Euler–Rayleigh sums for a confined well in three dimensions

(a) A particle in three dimensions is kept in r < 1, with ∂ψ/∂n = −ψ at r = 1. It has H = p² − λv, with ħ = 1 and v = 1 + r². Enclose the coupling λ₁ above which it has a negative level. Also bound the next such coupling λ₂ with the same symmetry.
(b) As in (a), with v = 1 + 2r².
(c) As in (a), with v = 1 + 3r².

Bounds are rounded outwards (lower ones down, upper ones up). Gaps and percentages come from the rounded numbers as printed.

(a) The lowest state f is radial. Here ∇²f = f″ + 2f′/r, with weight r². The wall sets f′(1) = −f(1). The regular solution of −∇²f = λvf is Σ(−λ)ᵏfₖ, with f₀ = 1, and each rⁿ in vfₖ puts rⁿ⁺²/((n + 2)(n + 3)) into fₖ₊₁. With cₖ = fₖ(1) + fₖ′(1), Σ(−λ)ᵏcₖ is entire of order ½ and equals Π(1 − λ/λⱼ). Newton's identities give sₖ = Σλⱼ⁻ᵏ, and sₖ^(−1/k) < λ₁ < sₖ₋₁/sₖ.

Order 1:
  f₁ = r²/6 + r⁴/20
  c₁ = 1/2 + 1/4 = 3/4
  s₁ = c₁ = 3/4
so λ₁ ≥ 1.333.

Order 2:
  f₂ = r⁴/120 + 13r⁶/2520 + r⁸/1440
  c₂ = 1/24 + 13/360 + 1/160 = 121/1440
  s₂ = c₁s₁ − 2c₂ = 9/16 − 121/720 = 71/180
so λ₁ ≥ 1.5922 and λ₁ ≤ 1.9015.

Order 3:
  f₃ = r⁶/5040 + 17r⁸/90720 + 59r¹⁰/1108800 + r¹²/224640
  c₃ = 1/720 + 17/10080 + 59/100800 + 1/17280 = 2249/604800
  s₃ = c₁s₂ − c₂s₁ + 3c₃ = 71/240 − 121/1920 + 2249/201600 = 1537/6300
so λ₁ ≥ 1.60037 and λ₁ ≤ 1.61679.

So 1.60037 ≤ λ₁ ≤ 1.61679, a gap of 1.0% of λ₁ itself. Numerically (uncertified) λ₁ ≈ 1.600870. On the same scale the lower bounds 1.33300, 1.59220 and 1.60037 miss it by 17%, 0.54% and 0.031%, and the upper bounds 1.90150 and 1.61679 by 19% and 0.99%.

Removing the first term from s₂, which works best, gives λ₂ ≥ (71/180 − 1/1.61679²)^(−1/2) ≥ 9.1, against about 16.7 (uncertified).

(b) Order 1:
  f₁ = r²/6 + r⁴/10
  c₁ = 1/2 + 1/2 = 1
  s₁ = c₁ = 1
so λ₁ ≥ 1.

Order 2:
  f₂ = r⁴/120 + 13r⁶/1260 + r⁸/360
  c₂ = 1/24 + 13/180 + 1/40 = 5/36
  s₂ = c₁s₁ − 2c₂ = 1 − 5/18 = 13/18
so λ₁ ≥ 1.1766 and λ₁ ≤ 1.3847.

Order 3:
  f₃ = r⁶/5040 + 17r⁸/45360 + 59r¹⁰/277200 + r¹²/28080
  c₃ = 1/720 + 17/5040 + 59/25200 + 1/2160 = 143/18900
  s₃ = c₁s₂ − c₂s₁ + 3c₃ = 13/18 − 5/36 + 143/6300 = 1909/3150
so λ₁ ≥ 1.18168 and λ₁ ≤ 1.19173.

Order 4:
  f₄ = r⁸/362880 + r¹⁰/142560 + 343r¹²/55598400 + 4987r¹⁴/2270268000 + r¹⁶/3818880
  c₄ = 1/40320 + 1/12960 + 343/4276800 + 4987/151351200 + 1/224640 = 299081/1362160800
  s₄ = c₁s₃ − c₂s₂ + c₃s₁ − 4c₄ = 1909/3150 − 65/648 + 143/18900 − 299081/340540200 = 8724827/17027010
so λ₁ ≥ 1.181939 and λ₁ ≤ 1.182707.

So 1.181939 ≤ λ₁ ≤ 1.182707, a gap of 0.065% of λ₁ itself. Numerically (uncertified) λ₁ ≈ 1.1819571. On the same scale the lower bounds 1.000000, 1.176600, 1.181680 and 1.181939 miss it by 15%, 0.45%, 0.023% and 0.0015%, and the upper bounds 1.384700, 1.191730 and 1.182707 by 17%, 0.83% and 0.063%.

Removing the first term from s₂, which works best, gives λ₂ ≥ (13/18 − 1/1.182707²)^(−1/2) ≥ 11.6, against about 13.6 (uncertified).

(c) Order 1:
  f₁ = r²/6 + 3r⁴/20
  c₁ = 1/2 + 3/4 = 5/4
  s₁ = c₁ = 5/4
so λ₁ ≥ 0.8.

Order 2:
  f₂ = r⁴/120 + 13r⁶/840 + r⁸/160
  c₂ = 1/24 + 13/120 + 9/160 = 33/160
  s₂ = c₁s₁ − 2c₂ = 25/16 − 33/80 = 23/20
so λ₁ ≥ 0.9325 and λ₁ ≤ 1.087.

Order 3:
  f₃ = r⁶/5040 + 17r⁸/30240 + 59r¹⁰/123200 + r¹²/8320
  c₃ = 1/720 + 17/3360 + 59/11200 + 1/640 = 2677/201600
  s₃ = c₁s₂ − c₂s₁ + 3c₃ = 23/16 − 33/128 + 2677/67200 = 2561/2100
so λ₁ ≥ 0.93598 and λ₁ ≤ 0.943.

Order 4:
  f₄ = r⁸/362880 + r¹⁰/95040 + 343r¹²/24710400 + 4987r¹⁴/672672000 + 3r¹⁶/2263040
  c₄ = 1/40320 + 1/8640 + 343/1900800 + 4987/44844800 + 3/133120 = 176191/387459072
  s₄ = c₁s₃ − c₂s₂ + c₃s₁ − 4c₄ = 2561/1680 − 759/3200 + 2677/161280 − 176191/96864768 = 24632347/18918900
so λ₁ ≥ 0.936154 and λ₁ ≤ 0.936657.

So 0.936154 ≤ λ₁ ≤ 0.936657, a gap of 0.054% of λ₁ itself. Numerically (uncertified) λ₁ ≈ 0.9361650. On the same scale the lower bounds 0.800000, 0.932500, 0.935980 and 0.936154 miss it by 15%, 0.39%, 0.020% and 0.0012%, and the upper bounds 1.087000, 0.943000 and 0.936657 by 16%, 0.73% and 0.053%.

Removing the first term from s₂, which works best, gives λ₂ ≥ (23/20 − 1/0.936657²)^(−1/2) ≥ 9.9, against about 11.5 (uncertified).